Three spins coupled to two boson modes

X and Z are Pauli matrices, a string is a product of them, and a₁ and a₂ annihilate bosons. Enclose the lowest eigenvalue E₀ of
  (a) H = −Z₁Z₂ − 2Z₂Z₃ − X₁ − 4X₂ − 3X₃ + a₁†a₁ + (a₁ + a₁†)(Z₁ + 2Z₂) + a₂†a₂ + (a₂ + a₂†)(−Z₂ + Z₃)
  (b) H = Z₁Z₂ − 2Z₂Z₃ − 2X₁ − 4X₂ − 4X₃ + a₁†a₁ + (a₁ + a₁†)(2Z₁ + 2Z₂) + a₂†a₂ + (a₂ + a₂†)(−Z₂ + Z₃)
  (c) H = Z₁Z₂ − Z₂Z₃ − 4X₁ − 3X₂ − X₃ + 4a₁†a₁ + (a₁ + a₁†)(2Z₁ + Z₂) + a₂†a₂ + (a₂ + a₂†)(Z₂ + 2Z₃)
  (d) H = −Z₁Z₂ − 2Z₂Z₃ − 2X₁ − 4X₂ − X₃ + 2a₁†a₁ + (a₁ + a₁†)(Z₁ + Z₂) + a₂†a₂ + (a₂ + a₂†)(Z₂ + Z₃)

Bounds are rounded outwards (lower ones down, upper ones up). Percentages come from the rounded numbers as printed.

(a) A mode of frequency ω that couples to a spin operator Q has ωa†a + (a + a†)Q = ω(a + Q/ω)†(a + Q/ω) − Q²/ω. The first term is nonnegative, and is dropped. Here Q²/ω is
  (Z₁ + 2Z₂)²/1 = 5 + 4Z₁Z₂, for a₁
  (−Z₂ + Z₃)²/1 = 2 − 2Z₂Z₃, for a₂
so H ≥ −7 + K, with K = −5Z₁Z₂ − X₁ − 4X₂ − 3X₃. On any set of mutually anticommuting strings P, Σ⟨P⟩² ≤ 1, because the operator Σ⟨P⟩P has the mean Σ⟨P⟩² and squares to that same number. These inequalities can be added with weights. The weighted sets
  1 × {Z₁Z₂, X₁}
  4 × {Z₁Z₂, X₂}
  2 × {X₃}
add up to 5⟨Z₁Z₂⟩² + ⟨X₁⟩² + 4⟨X₂⟩² + 2⟨X₃⟩² ≤ 7. By Cauchy–Schwarz, with each squared coupling divided by its coefficient in that sum,
  ⟨K⟩² ≤ 7·(25/5 + 1 + 16/4 + 9/2) = 203/2,
so E₀ ≥ −7 − √406/2 ≥ −17.0748.

For an upper bound, give the spins (⟨Z⟩, ⟨X⟩) = (0.96, 0.28), (0.96, 0.28), (0, 1), so that ⟨Q⟩ is 2.88 for a₁ and −0.96 for a₂. A coherent state with a = −⟨Q⟩/ω adds −⟨Q⟩²/ω, and ⟨H⟩ = −0.96·0.96 − 0.28 − 4·0.28 − 3 − 8.2944 − 0.9216 = −14.5376.

Hence −17.0748 ≤ E₀ ≤ −14.5376, a gap of 17% of the trial energy's depth below the mean over all spin states with no bosons (at 0).

(b) Here Q²/ω is
  (2Z₁ + 2Z₂)²/1 = 8 + 8Z₁Z₂, for a₁
  (−Z₂ + Z₃)²/1 = 2 − 2Z₂Z₃, for a₂
so H ≥ −10 + K, with K = −7Z₁Z₂ − 2X₁ − 4X₂ − 4X₃. The weighted sets
  3 × {Z₁Z₂, X₁}
  6 × {Z₁Z₂, X₂}
  4 × {X₃}
add up to 9⟨Z₁Z₂⟩² + 3⟨X₁⟩² + 6⟨X₂⟩² + 4⟨X₃⟩² ≤ 13. By Cauchy–Schwarz,
  ⟨K⟩² ≤ 13·(49/9 + 4/3 + 16/6 + 16/4) = 1573/9,
so E₀ ≥ −10 − 11√13/3 ≥ −23.2204.

For an upper bound, give the spins (⟨Z⟩, ⟨X⟩) = (1, 0), (0.96, 0.28), (0, 1), so that ⟨Q⟩ is 3.92 for a₁ and −0.96 for a₂. Then ⟨H⟩ = 0.96 − 4·0.28 − 4 − 15.3664 − 0.9216 = −20.448.

Hence −23.2204 ≤ E₀ ≤ −20.448, a gap of 14% of the trial energy's depth below the mean over all spin states with no bosons (at 0).

(c) Here Q²/ω is
  (2Z₁ + Z₂)²/4 = 5/4 + Z₁Z₂, for a₁
  (Z₂ + 2Z₃)²/1 = 5 + 4Z₂Z₃, for a₂
so H ≥ −25/4 + K, with K = −5Z₂Z₃ − 4X₁ − 3X₂ − X₃. The weighted sets
  5 × {X₁}
  6 × {Z₂Z₃, X₂}
  2 × {Z₂Z₃, X₃}
add up to 8⟨Z₂Z₃⟩² + 5⟨X₁⟩² + 6⟨X₂⟩² + 2⟨X₃⟩² ≤ 13. By Cauchy–Schwarz,
  ⟨K⟩² ≤ 13·(25/8 + 16/5 + 9/6 + 1/2) = 4329/40,
so E₀ ≥ −16.6532.

For an upper bound, give the spins (⟨Z⟩, ⟨X⟩) = (0, 1), (0.96, 0.28), (1, 0), so that ⟨Q⟩ is 0.96 for a₁ and 2.96 for a₂. Then ⟨H⟩ = −0.96 − 4 − 3·0.28 − 0.25·0.9216 − 8.7616 = −14.792.

Hence −16.6532 ≤ E₀ ≤ −14.792, a gap of 13% of the trial energy's depth below the mean over all spin states with no bosons (at 0).

(d) Here Q²/ω is
  (Z₁ + Z₂)²/2 = 1 + Z₁Z₂, for a₁
  (Z₂ + Z₃)²/1 = 2 + 2Z₂Z₃, for a₂
so H ≥ −3 + K, with K = −2Z₁Z₂ − 4Z₂Z₃ − 2X₁ − 4X₂ − X₃. The weighted sets
  4 × {Z₁Z₂, X₁}
  1 × {Z₁Z₂, X₂}
  7 × {Z₂Z₃, X₂}
  2 × {Z₂Z₃, X₃}
add up to 5⟨Z₁Z₂⟩² + 9⟨Z₂Z₃⟩² + 4⟨X₁⟩² + 8⟨X₂⟩² + 2⟨X₃⟩² ≤ 14. By Cauchy–Schwarz,
  ⟨K⟩² ≤ 14·(4/5 + 16/9 + 4/4 + 16/8 + 1/2) = 3829/45,
so E₀ ≥ −12.2244.

For an upper bound, give the spins (⟨Z⟩, ⟨X⟩) = (0.8, 0.6), (0.96, 0.28), (0.96, 0.28), so that ⟨Q⟩ is 1.76 for a₁ and 1.92 for a₂. Then ⟨H⟩ = −0.8·0.96 − 2·0.96·0.96 − 2·0.6 − 4·0.28 − 0.28 − 0.5·3.0976 − 3.6864 = −10.4464.

Hence −12.2244 ≤ E₀ ≤ −10.4464, a gap of 17% of the trial energy's depth below the mean over all spin states with no bosons (at 0).